The one-dimensional soft-Coulomb model of [H–Li–H]²⁺

Three electrons on a continuous line repel by w(r) = 1/√(r² + 1), in atomic units. Fixed nuclei of charges 1, 3 and 1 at x = −2.5, −0.5 and 2.5 attract each with v(x) = −1/√((x + 2.5)² + 1) − 3/√((x + 0.5)² + 1) − 1/√((x − 2.5)² + 1). E is the lowest doublet. Nuclear repulsion is not included.

Bounds, including those on v and orbital energies, are rounded outwards (lower ones down, upper ones up). Gaps come from the printed numbers.

Cutting the line at ±9 with Neumann conditions can only lower E, and v ≥ −0.590 outside. With one, two or three electrons out there, their repulsion dropped and the rest bounded as below, the energy is at least −5.545 − 0.590 = −6.135, −3.151 − 2 × 0.590 = −4.331 or −3 × 0.590 = −1.770. So a lower bound for |x| < 9 holds on the whole line, up to −6.135.

At the nuclei, v(−2.5) = −1 − 3/√5 − 1/√26 = −2.538, v(−0.5) = −1/√5 − 3 − 1/√10 = −3.763 and v(2.5) = −1/√26 − 3/√10 − 1 = −2.145. Inside the cuts, orbitals 1 to 4 have energies of at least −3.151, −2.301, −1.869, −1.462. Dropping w gives E ≥ −2 × 3.151 − 2.301 = −8.603.

A preliminary trial state gives E ≤ −6.84. Bazley's inequality w ≥ P[P(w + c)⁻¹P]⁻¹P − c holds for any projection P and shift c > 0. If P keeps the orbital products with energy under the cutoff −6.84 + 3c, all others stay at or above −6.84, and a finite matrix gives the bound. Projected singly, the pairs in the orbitals (1,1,2), even or odd under exchange, would trade means for harmonic means:
pair | number | ⟨w⟩ | 1/⟨1/(w + 0.2)⟩ − 0.2
(1,1) even | 1 | 0.779 | 0.735
(1,2) odd | 1.5 | 0.600 − 0.093 ≈ 0.507 | 0.470
(1,2) even | 0.5 | 0.600 + 0.093 ≈ 0.693 | 0.631
First order is about −8.603 + 0.779 + 1.5 × 0.507 + 0.5 × 0.693 ≈ −6.717. The cutoff −6.24 keeps 23 doublets and gives −6.859. The best trial state's main configurations in the first eight orbitals have these uncertified weights.
orbitals | energy | in that matrix's lowest state | in the best trial state
(1,1,2) | −2 × 3.151 − 2.301 = −8.603 | 0.8206 | 0.8109
(1,1,4) | −2 × 3.151 − 1.462 = −7.764 | 0.0827 | 0.0856
(1,1,3) | −2 × 3.151 − 1.869 = −8.171 | 0.0577 | 0.0601
(1,2,3) | −3.151 − 2.301 − 1.869 = −7.321 | 0.0373 | 0.0398
(1,2,4) | −3.151 − 2.301 − 1.462 = −6.914 | 0.0005 | 0.0006
(2,2,4) | −2 × 2.301 − 1.462 = −6.064 | left out | 0.0006
(1,3,4) | −3.151 − 1.869 − 1.462 = −6.482 | 0.0003 | 0.0004
all others | – | 0.0009 | 0.0020

Rayleigh–Ritz with walls at ±9 gives upper bounds, and gaps are relative to w's effect, 1.76.
c | cutoff | Neumann states | lower | upper | gap | time
0.2 | −6.24 | 23 | −6.859 | −6.840 | 1.1% | 60 ms
0.5 | −5.34 | 56 | −6.8495 | −6.8430 | 0.37% | 70 ms
1 | −3.84 | 191 | −6.8459 | −6.8443 | 0.091% | 0.11 s
2 | −0.84 | 851 | −6.84488 | −6.84465 | 0.013% | 0.73 s
So −6.84488 ≤ E ≤ −6.84465. Removing electrons in turn (the least spin is lowest, by Lieb–Mattis) leaves [H–Li–H]³⁺ in [−5.54425, −5.54424], costing 1.30040 to 1.30064, then [H–Li–H]⁴⁺ in [−3.15011, −3.15010], costing 2.39413 to 2.39415.

Moving the three nuclei gives:
spacings | nuclear repulsion | that plus E
1, 2 | 3w(1) + 3w(2) + w(3) = 3.7792 | [−3.94324, −3.94292]
1.5, 2.5 | 3w(1.5) + 3w(2.5) + w(4) = 3.0208 | [−4.24099, −4.24040]
2, 3 | 3w(2) + 3w(3) + w(5) = 2.4864402 | [−4.35844, −4.35820]
2.5, 3.5 | 3w(2.5) + 3w(3.5) + w(6) = 2.1027 | [−4.39446, −4.39393]
3.5, 4.5 | 3w(3.5) + 3w(4.5) + w(8) = 1.5990 | [−4.4073, −4.4057]
The total falls at each step outwards.